Ground-state conditions on ⟨Z⟩ for the mixed-field Ising antiferromagnet on the bilayer honeycomb lattice, J = (1, 1), g = 2, h = 3

Spins 1/2 with Pauli matrices X, Y, Z sit on the infinite bilayer honeycomb lattice. Its 2D cell has four sites (A1 to A4), and A2(−1,0) is A2 shifted by (−1,0) cells. Each cell's eight bonds form two symmetry classes:
class 1, J₁ = 1: A1–A2, A1–A2(−1,0), A1–A2(0,−1), A3–A4, A3–A4(1,0), A3–A4(0,1) (in a layer, making separate nets)
class 2, J₂ = 1: A1–A4, A2–A3 (rungs, making dimers)
H = Σ J ZᵢZⱼ − h Σ Xᵢ − g Σ Zᵢ counts each bond once, with g = 2 and h = 3. Bound m, the mean of ⟨Z⟩ over the sites, from both sides, for every periodic state that has the least energy per site, e.

Bounds and ranges are rounded outwards (lower ends down, upper ends up). Widths and percentages come from the printed numbers.

Let z₁, z₂ be the means of ⟨ZZ⟩ over each class, x that of ⟨X⟩ over the sites and m that of ⟨Z⟩ over the sites. Then e = 1.5 z₁ + 0.5 z₂ − 3x − 2m. A ground state is stationary, ⟨[H, O]⟩ = 0 for any local O. It is also stable, ⟨P†[H, P]⟩ ≥ 0, as no local operator P can lower its energy (Bratteli–Kishimoto–Robinson). Both conditions are linear in the state, so they survive averaging over symmetries.

Call A1 site 0 and its neighbours A2, A2(−1,0), A2(0,−1), A4 sites 1 to 4. Then
  [H, Z₀]/2i = 3Y₀
  [H, Y₀]/2i = 2X₀ − 3Z₀ − X₀Z₁ − X₀Z₂ − X₀Z₃ − X₀Z₄
For P = aZ₀ + ibY₀, stability reads a²(3x) + 2ab(3) + b²(2m + 3x − 3z₁ − z₂) ≥ 0 for all real a and b. In particular a = ±b gives 6x + 2m − 3z₁ − z₂ + 6 ≥ 0 and 6x + 2m − 3z₁ − z₂ − 6 ≥ 0.
Stationarity of Y₀Z₁, with equivalent strings merged, is
  −x + 2⟨X₀Z₁⟩ + 3⟨Y₀Y₁⟩ − 3z₁ − 2⟨X₀Z₁Z₂⟩ − ⟨X₀Z₁Z₄⟩ = 0.

Any state bounds e from above. These repeat a unit along the given cell vectors, perhaps with commuting or disjoint gates on top, so that interval arithmetic can evaluate them on the infinite lattice.
optimized unit | repeated by | e ≤
four unentangled spins | (1,0) (0,1) | −3.3241
four spins with 8 commuting gates exp(−iθSᶻSᶻ), one a bond, in local axes | (1,0) (0,1) | −3.4104
one 16-site cluster | (2,0) (0,2) | −3.3907
one 12-site cluster joined by three 4-site gates | (1,1) (1,−2) | −3.4249

The matrix ⟨P†Q⟩ over any list of operators is positive semidefinite in every state. A ground state averaged over symmetries keeps its energy, so entries can be equated under translations and 24 point operations, and many vanish or coincide by spin symmetries and time reversal. Optimizing over the remaining entries, or moments, is a semidefinite program, whose dual certificate is verified in interval arithmetic. The list is centred on A1, with 1 included, and reach is the sum of an operator's sites' distances from the centre, in bonds. This positivity uses X, Y, Z to reach 2 (42); H's own bond strings to reach 3 (16); other Pauli strings on bonds to reach 1 (32); products of spins two steps apart to reach 2 (135). Stability uses X, Y, Z to reach 2 (42); bond strings to reach 1 (36). The equations come from those short products O of two listed operators whose commutator needs no new moment. Each row minimizes and maximizes m, and also e where no trial energy is assumed.
row | constraints | moments | equations | m | width, of the possible 2 | e | seconds for m
1 | positivity, and e at most the unentangled state's | 700 | 0 | 0.058 to 0.413 | 18% | ≥ −3.4452 | 3
2 | positivity, and e at most the best trial state's | 700 | 0 | 0.159 to 0.307 | 7.4% | ≥ −3.4452 | 3
3 | positivity and stationarity, with no trial state | 700 | 34 | −0.875 to 0.387 | 63% | −3.4450 to 4.7388 | 2
4 | row 3, and stability for P on one site | 700 | 34 | 0.193 to 0.261 | 3.4% | −3.4450 to −3.2873 | 2
5 | row 3, and stability for sums of one-site operators | 772 | 50 | 0.211 to 0.251 | 2.0% | −3.4407 to −3.3867 | 2
6 | row 5, with bond strings in those sums | 970 | 98 | 0.228 to 0.250 | 1.1% | −3.4404 to −3.4212 | 5
7 | row 6 without stationarity | 970 | 0 | 0.223 to 0.251 | 1.4% | −3.4438 to −3.4197 | 3
8 | row 6, and e at most the best trial state's | 970 | 98 | 0.228 to 0.250 | 1.1% | ≥ −3.4404 | 3
9 | row 8 with longer lists | 2793 | 387 | 0.232 to 0.248 | 0.80% | ≥ −3.4363 | 40

Row 9 takes three-spin products to reach 2 (162) for positivity and X, Y, Z to reach 4 (150) for stability. The trial energy alone (row 2) leaves a window of 0.148, stability and stationarity alone (row 6) leave 0.022, and together (row 8) they leave 0.022. With no wavefunction at all, the conditions prove e ≤ −3.4212, which beats the unentangled state but not the best one.

The rows' certificates aren't printed. Row 9 gives the best lower bound on e, and a trial state the best upper one. So −3.4363 ≤ e ≤ −3.4249, which is 0.1008 to 0.1122 below the unentangled state's −3.3241. Diagonalizing 16 sites with periods (2,−2) (1,1) gives an uncertified −3.4423, which the lower bound rules out for the infinite lattice.
The result is 0.232 ≤ m ≤ 0.248, from row 9. The unentangled state has 0.219, which is ruled out, and the best trial state has 0.249, which is ruled out. Row 8 also bounds other symmetry-averaged means:
mean | proved range
z₁ | −0.176 to −0.082
z₂ | −0.181 to −0.096
x | 0.873 to 0.919
ZZ on A1–A3 (2 steps apart) | 0.119 to 0.217
ZZ on A1–A1(1,0) (2 steps apart) | 0.083 to 0.203
ZZ on A1–A2(1,−1) (3 steps apart) | −0.106 to 0.086

At other fields, row 6 needs no trial state to give:
h | m | e | width of e's range, relative to its lower end
1 | 0.048 to 0.305 | −2.1650 to −1.6232 | 25%
2 | 0.146 to 0.269 | −2.6536 to −2.5092 | 5.4%
4 | 0.225 to 0.228 | −4.3613 to −4.3577 | 0.083%
5 | 0.206 to 0.208 | −5.3120 to −5.3108 | 0.023%
7 | 0.174 to 0.175 | −7.2477 to −7.2473 | 0.0055%